Casimir bounds for Fe₈ as a sulfide-bridged trigonal prism with both ends capped

Sites 1, 8 are Fe²⁺ (s = 2); sites 2…7 are Fe³⁺ (s = 5/2). H = Σ J Sᵢ·Sⱼ over 15 bonds (model values, cm⁻¹):
J = 400 on 2–3, 2–4, 3–4, 5–6, 5–7, 6–7
J = 200 on 2–5, 3–6, 4–7
J = 150 on 1–2, 1–3, 1–4, 5–8, 6–8, 7–8
Bound E₀, the lowest of its 1,166,400 energies, by splitting H into solvable pieces.

Bounds, including those in the coupled state's steps, are rounded outwards (lower ones down, upper ones up). Gaps, the slack and its shares come from the printed numbers.

If H is a sum of pieces, E₀ is at least the sum of their lowest eigenvalues. S(A) sums the spins on the sites A, so S(A)² = Σ s(s+1) + 2Σ Sᵢ·Sⱼ. Two such spins of sizes a and b, coupled to c (written a ⊗ b → c), have S(A)·S(B) = [c(c+1) − a(a+1) − b(b+1)]/2. Images are under the 12 symmetries generated by (3 4)(6 7), (2 3)(5 6) and (1 8)(2 5)(3 6)(4 7).

Minimizing each bond, E₀ ≥ −6×150×2×(5/2 + 1) − 6×400×(5/2)×(5/2 + 1) − 3×200×(5/2)×(5/2 + 1) = −32550. That would need S₂·S(1,3,4,5) = −7 − 3×8.75 = −33.25, below its minimum −26.25.

A star is a site with some of its neighbours. A linear program shares the couplings among stars:
  100 S₂·S(1,3,4,5) ≥ −100×(5/2)×(19/2 + 1) = −2625 [6 images]
  50 S₂·S(1,3,4) ≥ −50×(5/2)×(7 + 1) = −1000; likewise S₃·S(1,2,4), S₄·S(1,2,3), S₅·S(6,7,8), S₆·S(5,7,8) and S₇·S(5,6,8)
  50 S₂·S(3,4) ≥ −50×(5/2)×(5 + 1) = −750; likewise S₃·S(2,4), S₄·S(2,3), S₅·S(6,7), S₆·S(5,7) and S₇·S(5,6)
Pairs in several pieces get their full J: 100 + 50 = 150 on 1–2; 2×100 + 4×50 = 400 on 2–3; 2×100 = 200 on 2–5 (and pairs equivalent by symmetry). So E₀ ≥ −6×2625 − 6×1000 − 6×750 = −26250. No weights do better: ⟨Sᵢ·Sⱼ⟩ = −5 on 1–2, 1–3, 1–4, 5–8, 6–8, 7–8; −7.5 on 2–3, 2–4, 3–4, 5–6, 5–7, 6–7; −6.25 on 2–5, 3–6, 4–7 obeys all such inequalities at this energy. But it makes S(1,2,3,4)² = 32.25 + 2×(−3×5 − 3×7.5) = −42.75, below its minimum 0.75.

Adding triangles and tetrahedra:
  75 S(1,2,3,4)² ≥ 75×(1/2)×(3/2) = 56.25; likewise S(5,6,7,8)²
  125 S(2,3,4)² ≥ 125×(1/2)×(3/2) = 93.75; likewise S(5,6,7)²
  200 S₂·S₅ ≥ −200×(5/2)×(5/2 + 1) = −1750; likewise S₃·S₆ and S₄·S₇
Pairs in several pieces get their full J: 250 + 150 = 400 on 2–3 (and pairs equivalent by symmetry). Subtract the squares' s(s+1) terms, 150×6 + 1200×8.75 = 11400. So E₀ ≥ 2×56.25 + 2×93.75 − 3×1750 − 11400 = −16350. Bicliques such as S(1,2)·S(3,4) gain nothing.

S(A)², S(B)² and S(A)·S(B) commute, so mixed pieces are solvable too, bonded or not:
  49 S(2,3,4)·S(1,5,6,7) + 71.5 S(2,3,4)² + 7 S(1,5,6,7)² is least at 1/2 ⊗ 3/2 → 1: 49×(−1.25) + 71.5×0.75 + 7×3.75 = 18.625 [2 images]
  51 S₂·S(1,3,4,5) + 11.5 S(1,3,4,5)² is least at 5/2 ⊗ 11/2 → 3: 51×(−16.25) + 11.5×35.75 = −417.625 [6 images]
  4 S₁·S(2,3,4) + 4 S(2,3,4)² is least at 2 ⊗ 3/2 → 1/2: 4×(−4.5) + 4×3.75 = −3 [2 images]
  −37 S₁·S(5,6,7) + 25 S(5,6,7)² is least at 2 ⊗ 1/2 → 5/2: −37×1 + 25×0.75 = −18.25 [2 images]
  −72 S₂·S(6,7) + 30 S(6,7)² is least at 5/2 ⊗ 3 → 11/2: −72×7.5 + 30×12 = −180 [6 images]
Pairs in several pieces get their full J: 51 + 49 + 2×23 + 4 = 150 on 1–2; 23 + 14 − 37 = 0 on 1–5; 143 + 60 + 2×51 + 50 + 23 + 14 + 8 = 400 on 2–3; 2×51 + 2×49 = 200 on 2–5; 2×49 + 2×23 − 2×72 = 0 on 2–6 (and pairs equivalent by symmetry). Subtract the squares' s(s+1) terms, 1212×8.75 + 83×6 = 11103. So E₀ ≥ 2×18.625 − 6×417.625 − 2×3 − 2×18.25 − 6×180 − 11103 = −14694.

Any state's mean energy bounds E₀ from above. A collinear state with 3, 4, 5, 8 down frustrates 1–2, 3–4, 5–8, 6–7 and gives −4×2500 − 3×1250 − 4×750 + 2×750 + 2×2500 = −10250. In a coupled state Sᵢ acts as gᵢS(A) (projection theorem), with g = 1 at first. Joining A to B adds the energy K times the product S(A)·S(B), where K = Σ J gᵢgⱼ over the bonds between them:
  Align S(1,7) to 9/2: g = 4/9 for s = 2 and 5/9 for s = 5/2.
  Align S(3,5) to 5: g = 1/2.
  S(3,5) with S₆, 5 ⊗ 5/2 → 5/2: product (8.75 − 30 − 8.75)/2 = −15, K = 200×(1/2) + 400×(1/2) = 300, energy −4500; g scales by (30 − 15)/8.75 = 12/7 and −5/7.
  S₂ with S(3,5,6), 5/2 ⊗ 5/2 → 1: product (2 − 8.75 − 8.75)/2 = −7.75, K = 400×(6/7) + 200×(6/7) = 3600/7, energy −27900/7; g scales by 1/2 and 1/2.
  S(1,7) with S₈, 9/2 ⊗ 2 → 5/2: product (8.75 − 24.75 − 6)/2 = −11, K = 150×(5/9) = 250/3, energy −2750/3; g scales by (24.75 − 11)/8.75 = 11/7 and −4/7.
  S(1,7,8) with S(2,3,5,6), 5/2 ⊗ 1 → 7/2: product (15.75 − 8.75 − 2)/2 = 2.5, K = 150×(1/2)×(44/63) + 150×(3/7)×(44/63) + 400×(3/7)×(55/63) + 400×(−5/14)×(55/63) + 150×(−4/7)×(3/7) + 150×(−4/7)×(−5/14) = 51200/441, energy < 290.3; g scales by (8.75 + 2.5)/15.75 = 5/7 and 2/7.
  S(1,2,3,5,6,7,8) with S₄, 7/2 ⊗ 5/2 → 1: product (2 − 15.75 − 8.75)/2 = −11.25, K = 150×(220/441) + 400×(1/7) + 400×(6/49) + 200×(275/441) > 305.668, energy < −3438.7.
So E₀ ≤ −4500 − 27900/7 − 2750/3 + 290.3 − 3438.7 < −12550, with S = 1.

method | certified E₀ | relative gap to −13950
15 bonds | ≥ −32550 | 133%
+ 74 stars | ≥ −26250 | 88%
+ 10 triangles and tetrahedra | ≥ −16350 | 17%
+ 9 bicliques | ≥ −16350 | 17%
18 pieces as above | ≥ −14694 | 5.3%
best mixed pieces found (0.1 s) | ≥ −14690 | 5.3%
SDP, ⟨O†O⟩ ≥ 0 for O linear in the spins (6 moments, <0.1 s) | ≥ −16088 | 15%
SDP, O quadratic (59 moments, 0.1 s) | ≥ −14290 | 2.4%
collinear | ≤ −10250 | 27%
coupled | ≤ −12550 | 10%
matrix-product state (80 multiplets kept, S = 1, 3 s) | ≤ −13950 | 0

Uncertified ⟨Sᵢ·Sⱼ⟩, averaged over images, in the matrix-product state (coupled state in brackets): −0.69 (−1.70) on 1–2, −3.81 (−2.83) on 2–3, −6.99 (−7.05) on 2–5. The last split's slack, −13950 + 14694 = 744, divides among its pieces by how far their means in that state (from unrounded correlations) exceed their minima:
piece | mean | minimum | share with images
−72 S₂·S(6,7) + 30 S(6,7)² | −130 | −180 | 40%
51 S₂·S(1,3,4,5) + 11.5 S(1,3,4,5)² | −377.7 | −417.625 | 32%
49 S(2,3,4)·S(1,5,6,7) + 71.5 S(2,3,4)² + 7 S(1,5,6,7)² | 78 | 18.625 | 16%
−37 S₁·S(5,6,7) + 25 S(5,6,7)² | 17 | −18.25 | 9%
4 S₁·S(2,3,4) + 4 S(2,3,4)² | 5.4 | −3 | 2%
Rounding makes the shares total 99%.